The 4fφ level of NLi⁹⁺ at R = 1.5 bohr

An electron in ℝ³ has H = −½Δ − 7/r_A − 3/r_B in atomic units, with A and B fixed 1.5 apart. In ξ = (r_A+r_B)/1.5 and η = (r_B−r_A)/1.5, 4fφ has axial angular momentum m = 3, no node in ξ and no node in η. We enclose the 4fφ eigenvalue E.

Bounds are rounded outwards (lower ones down, upper ones up). Gaps and percentages come from the printed numbers, unless stated otherwise.

At R = 0 the level is the 4f state of charge 10, at −25/8. At large R, 4fφ becomes A's n = 4 parabolic state with n₁ = 0, n₂ = 0, at −49/32.

With E = −(8/9)p², 2r_Ar_B(H−E) splits into
X = −∂(ξ²−1)∂ + 9/(ξ²−1) + p²(ξ²−1) − 15ξ on ξ > 1 and Y = −∂(1−η²)∂ + 9/(1−η²) + p²(1−η²) − 6η on |η| < 1.
Let α be X's lowest eigenvalue, and β Y's lowest. Both grow with p, and they cancel at the p of 4fφ. So any p and λ with α ≥ λ ≥ −β prove E ≥ −(8/9)p², and the reverse inequalities prove the reverse.

For a lower bound take p = 1.77 and λ = −14.2, and put ν = 15/2p = 250/59 and x = 3.54(ξ−1). Expand in Laguerre functions, f = x^(3/2) e^(−x/2) Σ cₖLₖ⁽³⁾(x), whose squared norms go as the binomials C(k+3,3). X is the diagonal 7.08(k+2) − ν(ν−1) − 15, plus D†D with D = x d/dx + x/2 − 191/59, minus 15.93/(x+7.08). D†D is a sum of squares that link neighbouring k. The last term is −9/4 plus more squares, since f²x/(x+7.08) is the minimum of (f−d)² + xd²/7.08 over a second series d with coefficients dₖ. Dropping the squares that reach k ≥ 2 can only lower X + 14.2. It leaves a diagonal tail ≥ 11.5 and this form, exact in the proof and rounded here:
−2.607c₀² + 17.89c₁² + (1.737c₀ + 4c₁)² + 2.25(c₀ − d₀)² + 9(c₁ − d₁)² + 1.271(d₀ − d₁)².
Gaussian elimination, here and below on the exact form, gives the pivots 3.52 (d₀), 1.22 (c₀), 9.27 (d₁), 1.34 (c₁). Each negative one counts an eigenvalue under λ, and with no negative pivot, α ≥ −14.2.

On series Σ (2l+1)uₗPₗ⁽³⁾(η) of associated Legendre functions, Y − 14.2 has the form Σ C(l+3,6)[(2l+1)(l²+l−20.2)uₗ² + 6(l+4)(uₗ−uₗ₊₁)² + 3.1329(l+4)(l+5)(uₗ−uₗ₊₂)²/(2l+3)]. Dropping the squares that reach l ≥ 7 leaves a tail ≥ 35.8 and this symmetric 4×4 band matrix:
l | diagonal | to l+1 | to l+2 | pivot
3 | 4.094 | −42 | −19.49 | 4.09
4 | 508.9 | −336 | −143.5 | 78.0
5 | 4886 | −1512 | – | 1111
6 | 25461 | – | – | 19580
With no negative pivot, β ≥ 14.2 and E ≥ −(8/9)(1.77)² ≥ −2.785.

For an upper bound keep every square, but set the coefficients with k ≥ 2 or l ≥ 7 to zero, which can only raise α and β. At p = 1.76, λ = −14.25 and ν = 375/88, X + 14.25 gives
−2.818c₀² + 16.89c₁² + (1.761c₀ + 4c₁)² + 4(0.7614c₁)² + 2.25(c₀ − d₀)² + 9(c₁ − d₁)² + 1.278(d₀ − d₁)² + 6.392d₁²,
which is about −0.68 at (d₀, c₀, d₁, c₁) = (4, 6, 0, −1), so α < −14.25. Y − 14.25 gives Σ C(l+3,6)[(2l+1)(l²+l−20.25)uₗ² + 6(l+4)(uₗ−uₗ₊₁)² + 3.0976(l+4)(l+5)(uₗ−uₗ₊₂)²/(2l+3)], which is about −3954 at (u₃, u₄, u₅, u₆) = (100, 9, 1, 0). So β < 14.25 and E < −2.753.

Keeping N Laguerre and L Legendre terms, and tuning p, gives these bounds on E. The spreads are the distances between the two bounds on α, and on β, at the true p.
N | L | α spread | β spread | lower | upper | gap/(−E) | time
0 | 0 | – | – | −4.77 | none | – | 6 ms
2 | 2 | 0.08 | 3 | −3.33 | −2.75 | 21% | 7 ms
2 | 4 | 0.08 | 0.009 | −2.778 | −2.766 | 0.43% | 7 ms
3 | 4 | 9×10⁻⁵ | 0.009 | −2.7708 | −2.7695 | 0.047% | 7 ms
3 | 6 | 9×10⁻⁵ | 4×10⁻⁶ | −2.769611 | −2.769598 | 0.00047% | 7 ms
4 | 6 | 2×10⁻⁶ | 4×10⁻⁶ | −2.76960281 | −2.76960211 | 2.5×10⁻⁵% | 8 ms
5 | 8 | 6×10⁻⁸ | 6×10⁻¹⁰ | −2.7696021951 | −2.7696021865 | 3.1×10⁻⁷% | 7 ms
The first row, with no squares, solves 8p + 7.5/p − 56.25/p² = 11.25. With long cuts but one whole group of squares omitted, the bound is −3.60 without 6(1−η) (30% too low), −3.22 without p²(1−η²) (16% too low), −3.00 without D†D (8.3% too low) and −2.90 without the differences of the dₖ (4.7% too low).

Uncertified, the eigenfunctions of X and Y for 4fφ have ⟨ξ⟩ = 2.555, ⟨ξ²⟩ = 7.044, ⟨η⟩ = 0.178 and ⟨η²⟩ = 0.139. So ⟨1/r_A⟩ = (4/3)(2.555 + 0.178)/(7.044 − 0.139) = 0.528, ⟨1/r_B⟩ = (4/3)(2.555 − 0.178)/(7.044 − 0.139) = 0.459. Their unrounded values give ⟨−½Δ⟩ = 2.30 and, by the virial theorem, dE/dR = 0.31.

Changing the number of η nodes from 0, cuts that reach a gap of 0.01% before rounding give:
level | ξ, η nodes | p | N | L | E
4fφ | 0, 0 | 1.8 | 3 | 5 | [−2.7697, −2.7695]
5gφ | 0, 1 | 1.5 | 4 | 6 | [−1.9557, −1.9556]
6hφ | 0, 2 | 1.3 | 4 | 6 | [−1.3906, −1.3904]
7iφ | 0, 3 | 1.1 | 5 | 7 | [−1.0248, −1.0247]
8kφ | 0, 4 | 0.94 | 6 | 8 | [−0.78411, −0.78409]